Lehmann's bounds on two ¹Σ⁺ and four ³Σ⁺ levels of BeHe⁴⁺ at R = 2 bohr

Two electrons move in the continuum around fixed nuclei: Be and He are a distance R apart, where R = 2. In atomic units Ĥ = h₁ + h₂ + 1/r₁₂, with h = −∇²/2 − 4/r_Be − 2/r_He. Energies omit the nuclear repulsion, 8/2 = 4. The point group is C∞v, of whose rotations about the z axis only multiples of 45° are used to sort the states. In each of the sectors ¹Σ⁺ (totally symmetric) and ³Σ⁺, the levels are E₀ ≤ E₁ ≤ …, with each multiplet counted once. Enclose the lowest few together.

Energy bounds are rounded outwards (lower ones and ρ down, upper ones up), and certified gaps are rounded up. Heights above E₀ and their percentages come from the printed bounds.

The states of h below −0.88 are counted by the eigenvalues above 1 of its Birman–Schwinger kernel. Expanding that in 1300 Sturmians, with a bound on the rest, shows that eigenvalue number 30 is at most 0.982, so there are only 29: 9×σ + 6×π + 3×δ + φ. Gaussian orbitals |i⟩ approximate those, and 8×σ + 4×π + δ more allow for correlation. Bounds on their residuals prove h ≥ Σ eᵢ|i⟩⟨i| − 0.88(1 − P), where P projects on all 47. These are the main ones used below, with their radius about the centre of charge, their mean inverse distance from each kind of centre (which shows where they sit) and their e:

orbital | √⟨r²⟩ | ⟨1/r_Be⟩ | ⟨1/r_He⟩ | e
1σ | 0.787 | 4.00 | 0.50 | −9.011
2σ | 1.36 | 0.64 | 1.82 | −4.125
3σ | 1.38 | 0.98 | 1.06 | −2.829
4σ | 1.8 | 1.04 | 0.37 | −2.725
5σ | 2.6 | 0.44 | 0.60 | −1.798
6σ | 3.5 | 0.50 | 0.26 | −1.375

Without repulsion a configuration has its bare energy, the sum of its e. A state with an electron outside P is only known to lie above −9.011 − 0.88 = −9.891, a ceiling on every bound from these orbitals. Bazley's projection restores part of the repulsion: by Cauchy–Schwarz, 1/r₁₂ is at least the operator that is (Q r₁₂ Q)⁻¹ on a set Q of configurations and 0 elsewhere, so that replacement lowers every level.

Alone in Q, a configuration is lifted by 1/⟨r₁₂⟩, which is less than its true ⟨1/r₁₂⟩, while the others stay at their bare energies. The lowest few are:

sector | configuration | bare | ⟨r₁₂⟩ | bare + 1/⟨r₁₂⟩ | ⟨1/r₁₂⟩
¹Σ⁺ | (1σ)² | −9.011 − 9.011 = −18.022 | 0.5469 | −16.19 | 2.50
¹Σ⁺ | 1σ 2σ | −9.011 − 4.125 = −13.136 | 1.853 | −12.60 | 0.641
¹Σ⁺ | 1σ 3σ | −9.011 − 2.829 = −11.840 | 1.521 | −11.18 | 0.974
¹Σ⁺ | 1σ 4σ | −9.011 − 2.725 = −11.736 | 1.380 | −11.01 | 1.01
¹Σ⁺ | 1σ 5σ | −9.011 − 1.798 = −10.809 | 2.793 | −10.45 | 0.437
³Σ⁺ | 1σ 2σ | −9.011 − 4.125 = −13.136 | 1.868 | −12.60 | 0.602
³Σ⁺ | 1σ 3σ | −9.011 − 2.829 = −11.840 | 1.571 | −11.20 | 0.813
³Σ⁺ | 1σ 4σ | −9.011 − 2.725 = −11.736 | 1.422 | −11.03 | 0.841
³Σ⁺ | 1σ 5σ | −9.011 − 1.798 = −10.809 | 2.794 | −10.45 | 0.422
³Σ⁺ | 1σ 6σ | −9.011 − 1.375 = −10.386 | 2.935 | −10.05 | 0.439

That projection supplies a ρ ≤ Eₙ. Take the lowest n Ritz functions ψ of K correlated Gaussians, with upper bounds λ and residuals r = (Ĥ − λ)ψ. If their matrix of (Ĥ − x)(Ĥ − ρ) has k negative eigenvalues, then at least k levels lie between x and ρ, so Eₙ₋ₖ > x. That is Lehmann's bound. Even with half its kinetic energy, h is certified to stay above −18.5. So with T the electrons' kinetic energy and any s > 0, Ĥ + c ≥ (T + s)/2 for c = 37 + s/2. Dividing the product by Ĥ + c gives a weighted bound, in which (ρ + c)μ takes the place of ‖r‖² when x is near λ, for a certified μ ≥ 2⟨r|(T + s)⁻¹|r⟩. For comparison, "one by one" estimates the gap from applying that to single functions from the top down, each taking as its ρ the better of the result for the level above and Bazley's bound on it.

¹Σ⁺ has 17·18/2 (σ⊗σ) + 10·11/2 (π⊗π) + 4·5/2 (δ⊗δ) + 1·2/2 (φ⊗φ) = 219 configurations. With Q made from the lowest orbitals:

orbitals | size of Q | E₀ ≥ | E₁ ≥ | E₂ ≥
1 | 1 | −16.194 | −13.136 | −11.840
2 | 3 | −16.187 | −12.592 | −11.840
4 | 4 | −16.183 | −12.592 | −11.840
5 | 7 | −16.160 | −12.570 | −11.736
8 | 13 | −16.129 | −12.568 | −11.115
13 | 22 | −16.124 | −12.562 | −11.114
18 | 47 | −16.111 | −12.561 | −11.088
29 | 73 | −16.108 | −12.559 | −11.087
37 | 134 | −16.056 | −12.553 | −11.046
47 | 219 | −15.823 | −12.543 | −10.984

Take n = 2, ρ = −10.984, s = 10 and c = 42. In brackets is each Ritz value's gap to its weighted lower bound, with both rounded outwards:

K | λ₀ | λ₁ | seconds
8 | −15.533 (1.640) | −12.423 (3.165) | 0.4
16 | −15.647 (0.257) | −12.500 (1.174) | 0.9
32 | −15.661 (0.029) | −12.526 (0.127) | 1.9
64 | −15.6631 (0.0031) | −12.528 (0.013) | 4.4
128 | −15.66331 (0.00018) | −12.5291 (0.0011) | 11
256 | −15.663318 (0.000023) | −12.52915 (0.00013) | 34

At K = 256, the certified gaps compare with the estimates from the matrix's diagonal alone:

level | ‖r‖²/(ρ − λ) | unweighted gap | μ(ρ + c)/(ρ − λ) | weighted gap | one by one
E₀ | 1.25/4.679318 ≈ 0.27 | 0.27 | 3.34×10⁻⁶·31.016/4.679318 ≈ 2.2×10⁻⁵ | 0.000023 | 3.1×10⁻⁵
E₁ | 1.03/1.54515 ≈ 0.67 | 0.67 | 5.88×10⁻⁶·31.016/1.54515 ≈ 0.00012 | 0.00013 | 0.00012

level | leading configurations (uncertified) | best enclosure | height above E₀
E₀ | (1σ)² 98% | [−15.663341, −15.663318] | —
E₁ | 1σ 2σ 97% | [−12.52928, −12.52915] | [3.134038, 3.134191] (±0.0024%)

³Σ⁺ has 17·16/2 (σ⊗σ) + 10·9/2 (π⊗π) + 4·3/2 (δ⊗δ) = 187 configurations. With Q made from the lowest orbitals:

orbitals | size of Q | E₀ ≥ | E₁ ≥ | E₂ ≥ | E₃ ≥ | E₄ ≥
2 | 1 | −12.601 | −11.840 | −11.736 | −10.809 | −10.386
5 | 3 | −12.584 | −11.736 | −11.155 | −10.809 | −10.386
8 | 7 | −12.581 | −11.167 | −11.007 | −10.809 | −10.386
13 | 13 | −12.576 | −11.166 | −11.005 | −10.442 | −10.386
18 | 34 | −12.574 | −11.147 | −10.983 | −10.440 | −10.051
29 | 54 | −12.573 | −11.146 | −10.982 | −10.432 | −10.051
37 | 109 | −12.568 | −11.118 | −10.955 | −10.422 | −10.032
47 | 187 | −12.562 | −11.093 | −10.926 | −10.418 | −10.022

Take n = 4, ρ = −10.022, s = 10 and c = 42. In brackets is each Ritz value's gap to its weighted lower bound, with both rounded outwards:

K | λ₀ | λ₁ | λ₂ | λ₃ | seconds
8 | −12.113 (25.066) | −10.691 (18.593) | −10.459 (14.233) | −10.117 (9.356) | 0.4
16 | −12.461 (7.632) | −10.955 (6.252) | −10.791 (4.516) | −10.326 (4.102) | 0.8
32 | −12.536 (0.677) | −11.055 (2.013) | −10.885 (1.221) | −10.390 (1.315) | 1.7
64 | −12.550 (0.038) | −11.074 (0.174) | −10.908 (0.150) | −10.404 (0.284) | 3.9
128 | −12.5512 (0.0051) | −11.077 (0.016) | −10.910 (0.017) | −10.406 (0.034) | 11
256 | −12.55143 (0.00075) | −11.0773 (0.0023) | −10.9103 (0.0025) | −10.4068 (0.0058) | 35

At K = 256, the certified gaps compare with the estimates from the matrix's diagonal alone:

level | ‖r‖²/(ρ − λ) | unweighted gap | μ(ρ + c)/(ρ − λ) | weighted gap | one by one
E₀ | 2.44/2.52943 ≈ 0.96 | 4.5 | 5.83×10⁻⁵·31.978/2.52943 ≈ 0.00074 | 0.00075 | 0.0012
E₁ | 2.60/1.0553 ≈ 2.5 | 2.6 | 7.18×10⁻⁵·31.978/1.0553 ≈ 0.0022 | 0.0023 | 0.014
E₂ | 2.24/0.8883 ≈ 2.5 | 2.6 | 6.78×10⁻⁵·31.978/0.8883 ≈ 0.0024 | 0.0025 | 0.0043
E₃ | 2.51/0.3848 ≈ 6.5 | 3.0 | 6.93×10⁻⁵·31.978/0.3848 ≈ 0.0058 | 0.0058 | 0.0058

Unweighted, λ − ‖r‖²/(ρ − λ) is lower for the top function (about −16.91) than for the first (−13.51), and counting down from ρ gives the lowest bound to E₀.

level | leading configurations (uncertified) | best enclosure | height above E₀
E₀ | 1σ 2σ 98% | [−12.55218, −12.55143] | —
E₁ | 1σ 3σ 79%, 1σ 4σ 17% | [−11.0796, −11.0773] | [1.47183, 1.47488] (±0.10%)
E₂ | 1σ 4σ 78%, 1σ 3σ 16% | [−10.9128, −10.9103] | [1.63863, 1.64188] (±0.099%)
E₃ | 1σ 5σ 94% | [−10.4126, −10.4068] | [2.13883, 2.14538] (±0.15%)